Proving the ground-state spin of a seven-site cluster with eight bonds as the repulsion varies

The seven sites have one orbital each, and the eight bonds are 1–2–…–7, 1–3 and 3–7. The Hamiltonian is H = −t Σ hᵢⱼ + U Σ nᵢ↑nᵢ↓ + V Σ (nᵢ − 1)(nⱼ − 1), where hᵢⱼ = Σσ (c†ᵢσ cⱼσ + h.c.) hops along a bond. Here t = 1 and V = 2 on the bonds, so energies are in units of t.

E(S) is the finite model's lowest energy with eight electrons and total spin S. Which spin is lowest at each point of 8 ≤ U ≤ 24?

Lower bounds are rounded down, intervals where the spin is proved are rounded inwards, and those that contain a crossing outwards. Percentages come from the printed intervals.

The one-electron levels are −2.473, −1.463, −0.618, 0, 1, 1.618 and 1.935, so eight free electrons close a shell below a gap of 1.000. Values on a grid prove nothing in between, but each E is a minimum of functions linear in U, and so is concave. It therefore lies above the chord through any two lower bounds, between their points, and below the straight line ⟨H(U)⟩ of any one trial state, whose slope is that state's number of doubly occupied sites. The lower bounds below come from verified Cholesky factorizations (the numbers of multiplets are 490 for S = 0 and 588 for S = 1; 1.4 s in all), and the lines from the lowest state at each point, rounded upwards.

U | E(0) ≥ | line above E(0) | E(1) ≥ | line above E(1) | other spins ≥
8 | 3.2368 | −7.5277 + 1.3456U | 3.3647 | −7.1231 + 1.311U | 4.4174
10 | 5.7973 | −6.4611 + 1.2259U | 5.8612 | −6.1077 + 1.197U | 6.7062
12 | 8.1727 | −5.6926 + 1.1555U | 8.1849 | −5.4061 + 1.1326U | 8.8865
13 | 9.3156 | −5.3914 + 1.1314U | 9.3063 | −5.137 + 1.1111U | 9.9521
14 | 10.4370 | −5.1328 + 1.1122U | 10.4085 | −4.9087 + 1.0941U | 11.0065
16 | 12.6313 | −4.7148 + 1.0842U | 12.5706 | −4.5448 + 1.0698U | 13.0909
24 | 21.0664 | −3.7734 + 1.035U | 20.9258 | −3.7498 + 1.0282U | 21.2689

The lines above E(1) from U = 16 and 24 meet at U ≈ 19.1106, at a height of 15.8997. The nearest rival chord, under E(0), is at 15.9111 there and clears both ends too, so S = 1 on that whole interval. Between U = 12 and 13, the chord under E(1) minus the line −5.6926 + 1.1555U above E(0) goes from 0.0115 to −0.0226, which gives S = 0 from 12 up to 12.33. Between U = 13 and 12, the chord under E(0) minus the line −5.137 + 1.1111U above E(1) goes from 0.0083 to −0.0235, which gives S = 1 from 13 down to 12.74. The points were chosen one at a time, each near the middle of a long stretch that was still open. Using every interval's chords and the lines from its two ends, they decide this much:

point added | proved | share of the range left open
8 and 24 | S = 0 on (8, 8.51); S = 1 on (22.39, 24) | 87%
16 | S = 0 on (8, 8.65); S = 1 on (15.44, 24) | 42%
12 | S = 0 on (8, 8.9) and (11.77, 12.19); S = 1 on (14.68, 24) | 34%
10 | S = 0 on (8, 12.19); S = 1 on (14.68, 24) | 16%
14 | S = 0 on (8, 12.26); S = 1 on (13.26, 24) | 6.3%
13 | S = 0 on (8, 12.33); S = 1 on (12.74, 24) | 2.6%

The singlet and the triplet cross somewhere in 12.33 ≤ U ≤ 12.74. At U = 13 their lines' slopes are 1.1314 and 1.1111, so raising U favours the triplet.